A four-state model of the valence population of P in CP⁺, bounded by hand

CP⁺ has a bond of 1.55 Å, with z pointing from C to P. Take the Coulomb Hamiltonian Ĥ of 8 electrons (12 more are frozen) in 8 orbitals: 5σ² 6σ² 2π⁴ of Hartree–Fock (RHF) in cc-pVTZ, and the 4 virtual combinations closest to the STO-3G space. A is the valence population of P, the number of electrons in its atomic orbitals. Atomic orbitals are the valence STO-3G functions, projected on the active orbitals and Löwdin-orthogonalized.

Keep only the RHF determinant Φ and the normalized parts 2π² → 3π² of ĤΦ, 2π → 3π of AΦ and 6σ 2π → 7σ 3π of ĤΦ. In that order, rounding defines a finite model. With rows separated by semicolons, the energy above Φ's, in 0.01 Eh, is
H = [0, 25, 0, 20; 25, 93, 7, 22; 0, 7, 57, 3; 20, 22, 3, 84],
and A = 4.0546 + 0.01B, with
B = [0, 0, 99, 0; 0, 32, 119, 0; 99, 119, 16, 43; 0, 0, 43, −33].
Enclose ⟨B⟩ in the lowest eigenvector ψ of H, whose eigenvalue is E₀. Bounds are rounded outwards.

The bounds on s² and 2sΔ, and the second proof's energy U, are rounded up before they are used. Widths and the percentage come from the printed numbers.

Without its first row and column, H has Gershgorin discs that start at 93 − 7 − 22 = 64, 57 − 7 − 3 = 47 and 84 − 22 − 3 = 59. By interlacing, its second eigenvalue is at least β = 47. The discs of B give −245 ≤ B ≤ 277. A trial vector with mean energy U and variance σ² is within an angle of ψ whose sine s obeys s² ≤ σ²/(σ² + (β − U)²). If B has mean b and variance Δ² in it, splitting ψ along and across it gives b − 2sΔ − s²(b + 245) ≤ ⟨B⟩ ≤ b + 2sΔ + s²(277 − b).

Φ itself has U = b = 0, σ² = 25² + 20² = 1025 and Δ² = 99² = 9801. So s² ≤ 1025/(1025 + 47²) ≈ 0.317, 2sΔ ≤ 112, and ⟨B⟩ lies in [−190, 200].

First-order perturbation theory gives (1, −25/93, 0/57, −20/84), and 20 times that rounds to v = (20, −5, 0, −5). Then v·v = 450, Hv = (−225, −75, −50, −130) and Bv = (0, −160, 1170, 165), so U = −3475/450 ≈ −7.7222, σ² = 75650/450 − U² ≈ 108.48, b = −25/450 ≈ −0.056 and Δ² = 1421725/450 − b² ≈ 3159. So s² ≤ 108.48/(108.48 + 54.722²) ≈ 0.0350, 2sΔ ≤ 21.1, and ⟨B⟩ lies in [−30, 31].

Correcting each entry but the first by its residual over H_ii − U gives (20, −5 + 113.6/100.7, 50/64.7, −5 + 168.6/91.7), and 5 times that rounds to v = (100, −19, 4, −16). Then v·v = 10633, Hv = (−795, 409, 47, 250) and Bv = (396, −132, 7015, 700), so U = −91083/10633 ≈ −8.56607, σ² = 864015/10633 − U² ≈ 7.8804, b = 58968/10633 ≈ 5.546 and Δ² = 49874465/10633 − b² ≈ 4660. So s² ≤ 7.8804/(7.8804 + 55.566²) ≈ 0.00255, 2sΔ ≤ 6.90, and ⟨B⟩ lies in [−2, 14].

A second proof needs no gap. If H + λB − L is positive, its mean in ψ gives λ⟨B⟩ ≥ L − E₀ ≥ L − U, with U = −8.566 from the last v. Each L is just under the lowest eigenvalue of H + λB, found numerically, at the best of 12 round λ of each sign. For λ = 0.02 and L = −8.573 that matrix is [8.573, 25, 1.98, 20; 25, 102.213, 9.38, 22; 1.98, 9.38, 65.893, 3.86; 20, 22, 3.86, 91.913]. Eliminating from the last row up, exactly but shown rounded, leaves [4.2211, 20.2129, 1.1401; 20.2129, 96.9472, 8.4561; 1.1401, 8.4561, 65.7309], then [4.2013, 20.0662; 20.0662, 95.8593], and finally 4.2013 − 20.0662²/95.8593 ≈ 0.0008. All pivots are positive, so ⟨B⟩ ≥ (−8.573 + 8.566)/0.02 = −0.35.

For λ = −0.05 and L = −9.006 that matrix is [9.006, 25, −4.95, 20; 25, 100.406, 1.05, 22; −4.95, 1.05, 65.206, 0.85; 20, 22, 0.85, 94.656]. Eliminating from the last row up, exactly but shown rounded, leaves [4.7802, 20.3516, −5.1296; 20.3516, 95.2927, 0.8524; −5.1296, 0.8524, 65.1984], then [4.3766, 20.4187; 20.4187, 95.2816], and finally 4.3766 − 20.4187²/95.2816 ≈ 0.0009. All pivots are positive, so ⟨B⟩ ≤ (−9.006 + 8.566)/(−0.05) = 8.8.

The second proof's interval is 1.7 times narrower than the first proof's best. Together they put ⟨B⟩ in [−0.35, 8.8], and this model's ⟨A⟩ in [4.0511, 4.1426]. Diagonalization (uncertified) gives E₀ = −8.631, a second eigenvalue of 55.8 against β = 47, and ⟨B⟩ = 4.252, of whose size the width is 215%. With all ¹A₁ states of these orbitals, ⟨A⟩ would be 4.072; the bounds cover neither the truncation nor the rounding.